Using the spin of an open shell in a 2-RDM bound: 8 electrons in 6 orbitals of Fe(CO)₂ with its Fe–C4 bond stretched to 2.50 Å

Fe(CO)₂, linear at the metal, with its Fe–C4 bond stretched from 1.84 to 2.50 Å. We keep 8 electrons in 6 localized ROHF/def2-SVP orbitals of the triplet, and freeze the other 46. Filled in the mean field: 1 = d(Fe), 2 = d′(Fe), 3 = sd(Fe). Half filled: 4 = d′′(Fe), 5 = d′′′(Fe). Empty: 6 = sd′(Fe).

H = Σ h_pq E_pq + ½ Σ (pq|rs)(E_pq E_rs − δ_qr E_ps), where E_pq = a_p†a_q + b_p†b_q, and a and b annihilate up and down electrons. Our bounds are for this finite model, defined by these rounded integrals, with h_pq = h_qp, (pq|rs) = (qp|rs) = (rs|pq) and all others zero. Repulsion integrals under 3 were replaced by their mean field. All energies are in millihartree.
h11 = −5208, h22 = −5208, h33 = −3244, h44 = −5408, h55 = −5408, h66 = −4269, h14 = −4, h15 = 39, h24 = 39, h25 = 4, h36 = 1265
(11|11) = 821, (11|22) = 754, (11|33) = 451, (11|44) = 803, (11|55) = 795, (11|66) = 649, (22|22) = 821, (22|33) = 451, (22|44) = 795, (22|55) = 803, (22|66) = 649, (33|33) = 336, (33|44) = 463, (33|55) = 463, (33|66) = 401, (44|44) = 903, (44|55) = 853, (44|66) = 660, (55|55) = 903, (55|66) = 660, (66|66) = 583
(12|12) = 33, (13|13) = 10, (14|14) = 28, (15|15) = 33, (16|16) = 18, (23|23) = 10, (24|24) = 33, (25|25) = 28, (26|26) = 18, (34|34) = 16, (35|35) = 16, (36|36) = 85, (45|45) = 25, (46|46) = 26, (56|56) = 26
(11|15) = −8, (11|35) = −9, (11|36) = −201, (11|56) = 12, (22|24) = −8, (22|35) = 9, (22|36) = −201, (22|56) = −12, (33|36) = −85, (44|15) = −24, (44|16) = 5, (44|24) = −9, (44|25) = −4, (44|36) = −203, (55|14) = 4, (55|15) = −9, (55|16) = −5, (55|24) = −24, (55|36) = −203, (66|36) = −170
(12|14) = −3, (12|25) = −3, (12|34) = 9, (12|45) = −4, (12|46) = −12, (13|15) = 3, (13|16) = −8, (13|24) = −3, (14|23) = −3, (14|25) = 10, (14|26) = 7, (14|45) = 7, (15|16) = −7, (15|24) = −6, (16|24) = 7, (16|56) = −3, (23|25) = −3, (23|26) = −8, (25|26) = 7, (25|45) = 7, (26|45) = 5, (26|46) = −3, (34|46) = −13, (35|56) = −13

How cheaply can we narrow the window on the energy E of the lowest triplet, and how much comes from its spin alone? The variational 2-RDM (two-electron reduced density matrix) lower bound, or bootstrap, is a semidefinite program. Its unknowns are the one- and two-body moments (expectation values), and it minimizes ⟨H⟩ under conditions that the true state meets. The moments that it finds, the minimizer, need not be those of any state. They can be taken real, and averaged over spin rotations. For an open shell, averaging over rotations makes the program smaller but the bound weaker. We start with the sum rules ⟨N⟩ = 8, ⟨E_pq N⟩ = 8⟨E_pq⟩ and ⟨S²⟩ = 2, and with ⟨O†O⟩ ≥ 0 for every O that removes two electrons (the P condition), adds two (Q) or moves one (G). Our plan from the start is to take the state with Sz = S in place of the average over rotations. In the first step we compare that with some cheap conditions, and then we set a target for the gap. At each later step we try further conditions, going on to larger ones, up to a limit, if none gains much. We shortlist them by their results, and from that list keep the cheapest that meets the target, or else the cheapest that gains at least nine tenths as much as the best.

For orbital 1, say, α1 = a1†a1, β1 = b1†b1, α1′ = 1 − α1, n1 = E11, m1 = 2 − n1, q1 = n1 − 1, S1 is its spin, and z1, s1 and d1 project on zero, single and double occupation. A configuration lists the number of electrons in each orbital. The upper bound comes from a trial state, here the lowest triplet eigenvector, at −20746.700. Its main configurations, with their weights rounded down, are 222110 87.7%, 112220 3.5%, 221111 3.1%, 220112 2.8%, 212210 0.87%, 122120 0.87%. Numbers are computed in floating point unless they are called proved. Proved bounds are rounded outwards. Unproved energies and gains can be off by 1 in their last digit, as we round them so that they add up. Working uses the printed numbers, an expectation value given without working uses the unrounded moments, and a 0 may be a small number rounded.

Step 1. P, Q and G give −20753.983, which leaves a gap of 7.283. We show a few of the moments, rounded, in units of 10⁻⁴. We mostly pick ones that differ a lot from the trial state's, or that a test below depends on.
moment | meaning | trial state | minimizer
d6 | sd′(Fe) doubly occupied | 327 | 565
m1 | holes in d(Fe) | 516 | 1222
m2 | holes in d′(Fe) | 516 | 1216
m1n6 | holes in d(Fe) times electrons in sd′(Fe) | 99 | 803
m2q4 | holes in d′(Fe) times excess electrons in d′′(Fe) | 480 | 980
S2·S6 | spin correlation of d′(Fe) and sd′(Fe) | 1 | 75
E63² | a pair from sd(Fe) to sd′(Fe) | −3376 | −3765
Against the trial state, the minimizer changes the terms of H that move no electrons by +9.59. Among the others, it saves most on moving a pair from sd(Fe) to sd′(Fe) (−3.31), then two electrons from d(Fe) and d′(Fe) to d′′(Fe) and d′′′(Fe) (−2.45), then an electron from d′(Fe) to d′′(Fe) (−2.23).

In this step we search separately for inequalities that involve the total spin, and reserve up to two numbered tests for them, even if other kinds of test promise more. To find the other numbered tests, we scan thousands of simple inequalities at the minimizer, and pick a few that it breaks, favouring short ones with a large estimated gain. For contrast, we sometimes add one that it meets.

(1) While sd′(Fe) holds one electron, the other orbitals have spin ½ or 3/2, to make 1 in all. Then S6·S = ½(S² + S6² − (S − S6)²) is 1 or −½. So S6·S ≤ s6.
⟨S6·S⟩ = ⟨¾ s6 + S1·S6 + S2·S6 + S3·S6 + S4·S6 + S5·S6⟩ = ¾(104) + 72 + 75 + 19 + 17 + 15 = 276
⟨s6 − S6·S⟩ = 104 − 276 = −172, which is impossible. The trial state gives 23.5.

Erdahl's T1 condition is ⟨O†O + OO†⟩ ≥ 0 for any sum O of products of three annihilators. The three-body terms cancel.
(2) This tests the amplitude for moving an electron from sd(Fe) to sd′(Fe) with the T1 operators u = a1a3b6, v = a1b3a6 and w = a1a3b3, writing (u,v) for ⟨u†v + vu†⟩.
(u,u) = ⟨α1α3β6 + α1′α3′β6′⟩ = ⟨β6 + α1′α3′ − α1′β6 − α3′β6⟩ = 617 + 30 − 225 − 470 = −48, which is already impossible
(v,v) = ⟨α1β3α6 + α1′β3′α6′⟩ = ⟨α6 + α1′β3′ − α1′α6 − β3′α6⟩ = 617 + 29 − 177 − 470 = −1, which is already impossible
(w,w) = ⟨α1α3β3 + α1′α3′β3′⟩ = ⟨1 − α1′ − α3′ − β3′ + α1′α3′ + α1′β3′ + α3′β3′⟩ = 10000 − 611 − 544 − 544 + 30 + 29 + 385 = 8745
(u,v) = ⟨−a3†b6†b3a6⟩ = 13
(u,w) = ⟨b6†b3 − b6†b3α1′ − b6†b3α3′⟩ = −411 − (−53) − 107 = −465
(v,w) = ⟨−a6†a3 + a6†a3α1′ + a6†a3β3′⟩ = −(−411) + (−9) + 107 = 509
For O = 11u − 7v + w, (O,O) = 121(−48) + 49(−1) + 8745 − 154(13) + 22(−465) − 14(509) = −16470, which is impossible. The trial state gives 3395. Mixing in 16470/19865 ≈ 83% of the trial state would repair it, so alone it can close at most that much of the gap.

(3) X = q4 + q5 − m2, the electrons in d′(Fe), d′′(Fe) and d′′′(Fe) less 4, takes integer values, so X² ≥ X.
⟨X⟩ = ⟨q4 + q5 − m2⟩ = 1146 + 1147 − 1216 = 1077
⟨X²⟩ = ⟨2 + m2 + 2 z2 − s4 − s5 − 2 m2q4 − 2 m2q5 + 2 q4q5⟩ = 20000 + 1216 + 2(94) − 8839 − 8837 − 2(980) − 2(878) + 2(273) = 558
⟨½X(X − 1)⟩ = ½(558) − ½(1077) = −259.5, which is impossible. The trial state gives 35.

T2 is like T1, but for products of a creator followed by two annihilators. Three sets in braces give the orbitals for each of O's three factors. We can ask that a few orbitals have a positive reduced density matrix, with only the electron numbers and spins that the other orbitals can complete. Its higher moments are new unknowns, shared with any other condition on those orbitals. Three-positivity is ⟨O†O⟩ ≥ 0 for every O with terms of degree one and three, with the three-body moments as new unknowns.
A condition's cost is its number of Lagrange multipliers: one for an equation or inequality, and r(r + 1)/2 for each spin block with r rows, which makes 2034 for P, Q and G. Its least eigenvalue is that of its matrix at the current minimizer, in the moments' units, with a row for each distinct product of operators. Its gain is the rise in the bound when we add it and solve again. A density matrix has a row for each allowed state. Higher moments are chosen to make the least eigenvalue as large as possible, even where kept conditions share them.
Instead of averaging over rotations, we can take the member |ψ⟩ of the multiplet with Sz = S. Its up and down moments are then separate unknowns, the sum rules say that N↑ − 5, N↓ − 3 and S₊ = Σ a_p†b_p annihilate it, and each block has one change in Sz instead of one spin.
To search for good orbitals for a type of condition, we estimate the gains of many choices, solve with up to three of the most promising, and list the best. Other candidates may just take the orbitals of a numbered test. In all we solve with 16 conditions, and list 11.
condition | cost | least eigenvalue | gain
(2) alone | 1 | – | 0.507
(1) alone | 1 | – | 0.171
(1) for every choice of orbitals | 6 | – | 0.289
(3) for every choice of orbitals | 20 | – | 1.108
density matrix of {2,4,5} | 77 | −17 | 1.168
(2) for every choice of orbitals | 120 | – | 0.714
density matrices of {1,3,6}, {2,3,6}, {3,4,6} and {3,5,6} | 308 | −20 | 2.570
density matrix of {3,4,5,6} | 426 | −14 | 3.393
three-positivity on {3,5,6} | 1094 | −90 | 1.057
T2 on {2,4,5,6}†{3,6}{1,3,5,6} | 1386 | −190 | 1.715
P, Q and G for Sz = S | 5772 | – | 6.336
Taking Sz = S gains most in this table, but we put a low cap on the others' cost. Adding all of T1 instead would gain 1.503 at a cost of 2695. As planned, we take Sz = S from now on, and the gap falls to 0.947. We set a target of 0.2.

Step 2.
moment | meaning | trial state | minimizer
m1n6 | holes in d(Fe) times electrons in sd′(Fe) | 99 | 338
m2n6 | holes in d′(Fe) times electrons in sd′(Fe) | 99 | 337
α4 − β4 | spin density of d′′(Fe) | 9375 | 9215
α5 − β5 | spin density of d′′′(Fe) | 9375 | 9215
E51 | an electron from d(Fe) to d′′′(Fe) | 1116 | 1183

The negative eigenvalues of the whole T1 matrix, over spin orbitals, add up to −859 in those units, with most weight on products of the orbitals 136 (13%), 236 (13%), 245 (8%) and 145 (8%). Those of T2 add up to −3803, led by 5†36 (3%), 4†36 (3%), 1†25 (2%) and 6†36 (2%).

Spin-resolved P, Q and G count only the part of O|ψ⟩ whose spin equals its Sz = M ≥ 0. With O′ = [S₊, O] and O″ = [S₊, O′], its squared norm is ⟨O†O⟩ − ⟨O′†O′⟩/(2M + 2) + ⟨O″†O″⟩/(2(2M + 2)(2M + 3)).
(4) O = b3†b6† leads to M = 0, and has O′ = b3†a6† + a3†b6† and O″ = 2 a3†a6†.
⟨O†O⟩ = ⟨β3′ − β3′β6⟩ = 467 − 349 = 118
⟨O′†O′⟩ = ⟨α3′ + β3′ − β3′α6 − α3′β6 − 2 a3†b6†b3a6⟩ = 489 + 467 − 455 − 311 − 2(−45) = 280
⟨O″†O″⟩ = ⟨4 α3′ − 4 α3′α6⟩ = 4(489) − 4(489) = 0
So the part with that spin has a squared norm proportional to 12⟨O†O⟩ − 6⟨O′†O′⟩ + ⟨O″†O″⟩ = 12(118) − 6(280) + 0 = −264, which is impossible. The trial state gives 0.6.

(5) X = β1′ + α3′ − β6 takes integer values, so X(X − 1) ≥ 0.
⟨½X(X − 1)⟩ = ⟨β6 + β1′α3′ − β1′β6 − α3′β6⟩ = 369 + 22 − 123 − 311 = −43, which is impossible. The trial state gives 28.5. So alone it can close at most 43/71.5 ≈ 60% of the gap.

Braces limit O to some orbitals.
We solve with 15 conditions, and list 10.
condition | cost | least eigenvalue | gain
(4) alone | 1 | – | 0.025
(5) alone | 1 | – | 0.028
(5) for every choice of orbitals | 60 | – | 0.031
T2 on {1,2} | 116 | 27 | 0.000
density matrix of {3,5,6} | 116 | – | 0.059
T1 on {1,2,4,5} | 620 | −67 | 0.338
T2 on {3,6}†{1,5}{2,4} | 672 | −112 | 0.362
spin-resolved P | 906 | 0 | 0.000
spin-resolved Q | 906 | −32 | 0.056
spin-resolved G | 3960 | −129 | 0.124
We keep T1 on {1,2,4,5}, and the gap falls to 0.609.

Step 3.
moment | meaning | trial state | minimizer
m2 | holes in d′(Fe) | 516 | 624
m1n6 | holes in d(Fe) times electrons in sd′(Fe) | 99 | 229
α4 − β4 | spin density of d′′(Fe) | 9375 | 9284
α5 − β5 | spin density of d′′′(Fe) | 9375 | 9284
E41E52 | electrons from d(Fe) to d′′(Fe) and from d′(Fe) to d′′′(Fe) | −1886 | −2023

The negative eigenvalues of T1 add up to −544, led by 136 (11%), 236 (11%), 146 (6%) and 256 (6%). Those of T2 add up to −3001, led by 4†36 (2%), 5†36 (2%), 1†25 (2%) and 3†14 (2%).

(6) The spin of sd(Fe) can't pair fully with d′′(Fe) and d′′′(Fe) at once. They have spin j ≤ 1, and its product with a spin ½ is at least −(j + 1)/2. So S3·(S4 + S5) ≥ −s3.
⟨s3 + S3·S4 + S3·S5⟩ = 322 + (−154) + (−154) = 14, so it holds. The trial state gives 35.

(7) O = 10 b3†b6† − b1†b5† leads to M = 0, and has O′ = −b1†a5† − a1†b5† + 10 b3†a6† + 10 a3†b6† and O″ = −2 a1†a5† + 20 a3†a6†.
⟨O†O⟩ = ⟨β1′ + 100 β3′ − β1′β5 − 100 β3′β6 − 20 b3†b6†b5b1⟩ = 593 + 100(459) − 568 − 100(346) − 20(−3) = 11385
⟨O′†O′⟩ = ⟨α1′ + β1′ + 100 α3′ + 100 β3′ − β1′α5 − α1′β5 − 2 a1†b5†b1a5 − 100 β3′α6 − 100 α3′β6 − 200 a3†b6†b3a6 + 20 a6†b3†b5a1 − 20 a6†b3†b1a5 − 20 a3†b6†b5a1 + 20 a3†b6†b1a5⟩ = 31 + 593 + 100(483) + 100(459) − 575 − 16 − 2(−4) − 100(449) − 100(310) − 200(−43) + 20(2) − 20(−1) − 20(−6) + 20(5) = 27221
⟨O″†O″⟩ = ⟨4 α1′ + 400 α3′ − 4 α1′α5 − 400 α3′α6 − 80 a3†a6†a5a1⟩ = 4(31) + 400(483) − 4(31) − 400(483) − 80(0) = 0
So the part with that spin has a squared norm proportional to 12⟨O†O⟩ − 6⟨O′†O′⟩ + ⟨O″†O″⟩ = 12(11385) − 6(27221) + 0 = −26706, which is impossible. The trial state gives 127.

(8) This tests the amplitude for moving two electrons from d(Fe) and sd(Fe) to d′(Fe) and d′′(Fe) with the T1 operators u = b1b3b6, v = b1b5b6 and w = b2b4b6.
(u,u) = ⟨β1β3β6 + β1′β3′β6′⟩ = ⟨β6 + β1′β3′ − β1′β6 − β3′β6⟩ = 363 + 80 − 84 − 346 = 13
(v,v) = ⟨β1β5β6 + β1′β5′β6′⟩ = ⟨β1′ − β1′β5 − β1′β6 + β5β6⟩ = 593 − 568 − 84 + 76 = 17
(w,w) = ⟨β2β4β6 + β2′β4′β6′⟩ = ⟨β2′ − β2′β4 − β2′β6 + β4β6⟩ = 593 − 568 − 84 + 76 = 17
(u,v) = ⟨−b5†b3β1′ + b5†b3β6⟩ = −(−25) + 0 = 25
(u,w) = ⟨b2†b4†b3b1⟩ = −26
(v,w) = ⟨b1†b5†b4b2⟩ = 5
For O = u − v + w, (O,O) = 13 + 17 + 17 − 2(25) + 2(−26) − 2(5) = −65, which is impossible. The trial state gives 17.

We solve with 18 conditions, and list 12. From a long list like this one we also drop some at random, but never the best of all.
condition | cost | least eigenvalue | gain
(7) alone | 1 | – | 0.016
(8) with any coefficients | 6 | −24 | 0.015
(6) for every choice of orbitals | 60 | – | 0.000
T2 on {1,2} | 116 | 21 | 0.000
T2 on {3,5,6}†{4}{1,5} | 384 | −23 | 0.028
T1 on {6}{1,2}{3,4,5} | 384 | −24 | 0.062
T1 on {1,2,3,6} | 620 | −36 | 0.066
T2 on {3,6}†{1,5}{2,4} | 672 | −45 | 0.143
spin-resolved Q | 906 | −38 | 0.092
spin-resolved P | 906 | 9.6 | 0.000
T1 on {1,2}{3,6}{3,4,5,6} | 1300 | −42 | 0.141
spin-resolved G | 3960 | −111 | 0.128
The last addition has raised the gain of spin-resolved Q from 0.056 to 0.092. We keep T2 on {3,6}†{1,5}{2,4}, and the gap falls to 0.466.

Step 4.
moment | meaning | trial state | minimizer
m1 | holes in d(Fe) | 516 | 606
m1n6 | holes in d(Fe) times electrons in sd′(Fe) | 99 | 210
α4 − β4 | spin density of d′′(Fe) | 9375 | 9300
α5 − β5 | spin density of d′′′(Fe) | 9375 | 9300
E41E52 | electrons from d(Fe) to d′′(Fe) and from d′(Fe) to d′′′(Fe) | −1886 | −1999
Against the trial state, the minimizer changes the terms of H that move no electrons by +1.31. Among the others, it saves most on moving two electrons from d(Fe) and d′(Fe) to d′′(Fe) and d′′′(Fe) (−0.35), then a pair from d(Fe) to sd′(Fe) (−0.20), then a pair from d′(Fe) to sd′(Fe) (−0.20).

The negative eigenvalues of T1 add up to −319, led by 256 (8%), 146 (8%), 136 (8%) and 236 (8%). Those of T2 add up to −1912, led by 1†25 (2%), 1†26 (2%), 2†16 (2%) and 2†14 (2%).

(9) This tests the amplitude for moving an electron from sd(Fe) to d′′′(Fe) with the T1 operators u = b1b3b6, v = b1b5b6, w = b2b4b6 and x = b2b4b5.
(u,u) = ⟨β1β3β6 + β1′β3′β6′⟩ = ⟨β6 + β1′β3′ − β1′β6 − β3′β6⟩ = 356 + 42 − 52 − 328 = 18
(v,v) = ⟨β1β5β6 + β1′β5′β6′⟩ = ⟨β1′ − β1′β5 − β1′β6 + β5β6⟩ = 576 − 548 − 52 + 39 = 15
(w,w) = ⟨β2β4β6 + β2′β4′β6′⟩ = ⟨β2′ − β2′β4 − β2′β6 + β4β6⟩ = 576 − 547 − 54 + 39 = 14
(x,x) = ⟨β2β4β5 + β2′β4′β5′⟩ = ⟨β2′ − β2′β4 − β2′β5 + β4β5⟩ = 576 − 547 − 462 + 450 = 17
(u,v) = ⟨−b5†b3β1′ + b5†b3β6⟩ = −(−16) + 0 = 16
(u,w) = ⟨b2†b4†b3b1⟩ = −16
(u,x) = 0
(v,w) = ⟨b1†b5†b4b2⟩ = 4
(v,x) = ⟨−b1†b6†b4b2⟩ = −11
(w,x) = ⟨−b6†b5β2′ + b6†b5β4⟩ = −(−10) + 1 = 11
For O = 2u − 2v + 2w − x, (O,O) = 4(18) + 4(15) + 4(14) + 17 − 8(16) + 8(−16) − 4(0) − 8(4) + 4(−11) − 4(11) = −171, which is impossible. The trial state gives 128.

T2′ extends T2 by letting each of its two squares add its own single annihilators, on any of the same orbitals, to O.
We solve with 19 conditions, and list 12.
condition | cost | least eigenvalue | gain
T2 on {1,2} | 116 | 20 | 0.000
T1 on {6}{1,2}{3,4,5} | 384 | −9.7 | 0.012
spin-resolved P | 906 | 7.6 | 0.000
spin-resolved Q | 906 | −23 | 0.040
T1 on {1,2}{5,6}{3,4,5} | 1166 | −14 | 0.027
T1 on {1,2}{3,6}{3,4,5,6} | 1300 | −22 | 0.048
T2 on {2,4,5}†{4,5}{1,2,5} | 2592 | −2.8 | 0.000
T1 on {1,2,3,5,6} | 2660 | −24 | 0.026
T2′ on {1,2}†{1,2}{1,3,4,5} | 3180 | −4.3 | 0.003
spin-resolved G | 3960 | −87 | 0.064
T2′ on {1,2,4,5}†{1,2,5}{2,4,5} | 8432 | −11 | 0.036
all of T1 | 8610 | −38 | 0.217
We keep all of T1, and the gap falls to 0.249.

Step 5. The unit is now 10⁻⁵.
moment | meaning | trial state | minimizer
m1 | holes in d(Fe) | 5163 | 5614
m2 | holes in d′(Fe) | 5163 | 5613
α4 − β4 | spin density of d′′(Fe) | 93752 | 93331
α5 − β5 | spin density of d′′′(Fe) | 93752 | 93331
E41E52 | electrons from d(Fe) to d′′(Fe) and from d′(Fe) to d′′′(Fe) | −18861 | −19343

The negative eigenvalues of T2 add up to −4089, led by 2†16 (4%), 1†26 (3%), 6†16 (3%) and 6†26 (3%).

We solve with 9 conditions, and list 8.
condition | cost | least eigenvalue | gain
density matrix of {1,2,3} | 116 | – | 0.009
spin-resolved P | 906 | 39 | 0.000
spin-resolved Q | 906 | 0 | 0.000
spin-resolved G | 3960 | −52 | 0.025
T2 on {1,2,4,6}†{1,2,4,5}{1,2,4,5} | 8432 | −24 | 0.006
T2 on {1,2,4,5} | 8432 | −21 | 0.006
T2′ on {1,2,4,5}†{1,2,5}{1,2,3,5,6} | 18888 | −60 | 0.043
T2 on {1,2,4,6}†{1,2,4,5,6}{1,2,4,5,6} | 21380 | −163 | 0.077
The last addition has cut the gain of spin-resolved Q from 0.040 to 0.000. We keep T2 on {1,2,4,6}†{1,2,4,5,6}{1,2,4,5,6}, and the gap falls to 0.172.

That meets the target. All three spin-resolved conditions, in place of our additions, would leave 0.765. Leaving out each addition in turn would lose 0.000, 0.006, 0.139 and 0.077. So T2 on {3,6}†{1,5}{2,4}, the costliest that the target can spare, could now be dropped, which would save 672 and leave a gap of 0.178. For comparison, P, Q and G for Sz = S would leave 0.250 with all of T1 at a cost of 8610, or 0.000 with all of T2′ at a cost of 109632.

For the conditions that we kept, the Lagrange multipliers write H as a constant plus terms with nonnegative expectation values (a sum-of-squares certificate, too long to print). Rounding them and the trial state, checking in exact arithmetic and rounding the result outwards proves −20746.873 ≤ E ≤ −20746.700.
Evaluating the certificate in the trial state shows where the remaining gap is, rounded so as to add up: 0.010 in Q, 0.032 in G, 0.027 in T2 on {3,6}†{1,5}{2,4}, 0.063 in all of T1 and 0.040 in T2 on {1,2,4,6}†{1,2,4,5,6}{1,2,4,5,6}. The other conditions have under 0.001 each.